Pairing the squares of a quadratic Hamiltonian

A particle in the plane has coordinates x, y and momenta p, q, with [x, p] = [y, q] = i. Find the lowest energy E₀ of H = (p − 3y)² + (2x + q)² + (3x + 3y)² + (3y)².

E₀ is rounded down, and the product state's energy is rounded up. Percentages come from the rounded numbers as printed.

Number the squared operators in order, with [Lⱼ, Lₖ] = icⱼₖ. Then Lⱼ² + Lₖ² ≥ |cⱼₖ|, the difference being (Lⱼ ± iLₖ)†(Lⱼ ± iLₖ). The pairings give
  c₁₂ = −2 − 3 = −5 and c₃₄ = 0: H ≥ 5
  c₁₃ = −3 and c₄₂ = 3: H ≥ 6
  c₁₄ = 0 and c₂₃ = −3: H ≥ 3

Rotating L₂, L₃ and L₄ keeps H, and turns the first pairing's bound into n·(e ± b) for any unit vector n, where e and b are the two columns above. A rotation of all four makes two pairs that commute with each other, so the best n is sharp. Here e + b = (−5, 0, −3) and e − b = (−5, −6, 3), with squared lengths 34 and 70. So E₀ = √70 > 8.366.

With symmetrized products, H = 13x² + 18xy + 4xq + 27y² − 6yp + p² + q². The best centred product state has √(13·1) + √(27·1) = 3√3 + √13 < 8.802, which is 5.2% too high, while the best plain pairing, 6, is 28% too low.